Temple and Lehmann bounds for a flat-bottomed well in the p wave

In the continuum in three dimensions, H = −∇² + V(r) (ħ = 1, mass ½), with V(r) = −20e^(−r⁴). Bound the lowest level E with ℓ = 1, using N-term polynomials in r times r² e^(−2.5r) or in r² times r² e^(−1.75r²) as reduced radial functions. Errors are relative to the binding energy.

Bounds are rounded outwards (lower ones down, upper ones up). Errors and the gap come from the printed numbers.

Temple's bound, E ≥ ⟨H⟩ − σ²/(ρ − ⟨H⟩) with σ² = ⟨H²⟩ − ⟨H⟩², follows from (H − E)(H − ρ) ≥ 0. It needs a ρ above ⟨H⟩ and no higher than the rest of this sector's spectrum. Bargmann's limit on the number of levels, ∫ r max(−V, 0) dr/3 ≈ 2.954, doesn't exclude a second one, but a validated node count does, so ρ = 0. For reference, node counting gives −3.757958 < E < −3.757957. The tables give the N-term Ritz upper bound, that state's variance and Temple bound, and Lehmann's lower bound. Brackets give errors from the middle of the node count's interval.

For u = r² e^(−2.5r), Hu/u = 10/r − 6.25 − 20e^(−r⁴). ⟨1/r⟩ = 5/4 = 1.25 and ⟨e^(−r⁴)⟩ ≈ 0.4638427, so ⟨H⟩ ≈ −3.02685. The square is 100/r² − 125/r + 39.0625 − 400e^(−r⁴)/r + 250e^(−r⁴) + 400e^(−2r⁴), so ⟨H²⟩ ≈ 208.333 − 156.250 + 39.063 − 313.276 + 115.961 + 137.018 ≈ 30.849 and σ² ≈ 21.687. Temple subtracts 21.687/3.0269 ≈ 7.165.
With u normalized and ru added, the matrices of 1, H and H² are S ≈ [[1, 1], [1, 1.2]], H ≈ [[−3.02685, −2.6141], [−2.6141, −1.37347]] and G ≈ [[30.8485, 12.6734], [12.6734, 19.1188]]. From the unrounded entries, Ritz's equation is λ² − 1.11255λ − 13.3812 ≈ 0. Lehmann's bound, the best Temple bound in the span, is the root below ρ of det(G − ρH − λ(H − ρS)), here λ² − 12.6969λ − 160.363 ≈ 0.
N | Ritz | its σ² | its Temple bound | Lehmann
1 | −3.026 (19%) | 21.7 | −10.20 (171%) | −10.20 (171%)
2 | −3.14 (16%) | 32.56 | −13.51 (260%) | −7.82 (108%)
3 | −3.349 (11%) | 14.8 | −7.77 (107%) | −5.63 (50%)
4 | −3.63 (3.4%) | 3.70 | −4.65 (24%) | −4.58 (22%)
6 | −3.710 (1.3%) | 6.31 | −5.42 (44%) | −4.32 (15%)
8 | −3.742 (0.42%) | 0.771 | −3.95 (5.1%) | −3.89 (3.5%)
At N = 8 (1.3 s), the Ritz state's innermost 1% of probability carries 19% of σ², and its outermost 1% carries 9%.

For u = r² e^(−1.75r²), Hu/u = 17.5 − 12.25r² − 20e^(−r⁴). ⟨r²⟩ = 5/7 ≈ 0.714286 and ⟨e^(−r⁴)⟩ ≈ 0.619049, so ⟨H⟩ ≈ −3.63098. The square is 306.25 − 428.75r² + 150.0625r⁴ − 700e^(−r⁴) + 400e^(−2r⁴) + 490r²e^(−r⁴), so ⟨H²⟩ ≈ 306.2500 − 306.2500 + 107.1875 − 433.3344 + 185.2770 + 156.1166 ≈ 15.2467 and σ² ≈ 2.0627. Temple subtracts 2.0627/3.6310 ≈ 0.5681.
Adding r²u gives S ≈ [[1, 0.714286], [0.714286, 0.714286]], H ≈ [[−3.63098, −2.62211], [−2.62211, −0.217898]] and G ≈ [[15.2467, 13.3639], [13.3639, 29.6457]]. From the unrounded entries, Ritz's equation is λ² − 4.57861λ − 29.8129 ≈ 0. Lehmann's is λ² − 6.71930λ − 44.9365 ≈ 0.
N | Ritz | its σ² | its Temple bound | Lehmann
1 | −3.63 (3.4%) | 2.06 | −4.20 (12%) | −4.20 (12%)
2 | −3.63 (3.4%) | 2.12 | −4.22 (12%) | −4.14 (10%)
3 | −3.715 (1.1%) | 1.03 | −4.00 (6.4%) | −3.94 (4.8%)
4 | −3.7500 (0.21%) | 0.174 | −3.797 (1.0%) | −3.793 (0.93%)
6 | −3.75657 (0.037%) | 0.0205 | −3.7621 (0.11%) | −3.7598 (0.049%)
8 | −3.75751 (0.012%) | 0.0120 | −3.7608 (0.076%) | −3.7590 (0.028%)
At N = 8 (1.4 s), the Ritz state's innermost 1% of probability carries 12% of σ², and its outermost 1% carries 47%.

With ρ = 0, the tables give at best −3.7590 ≤ E ≤ −3.75751, a gap of 0.040%.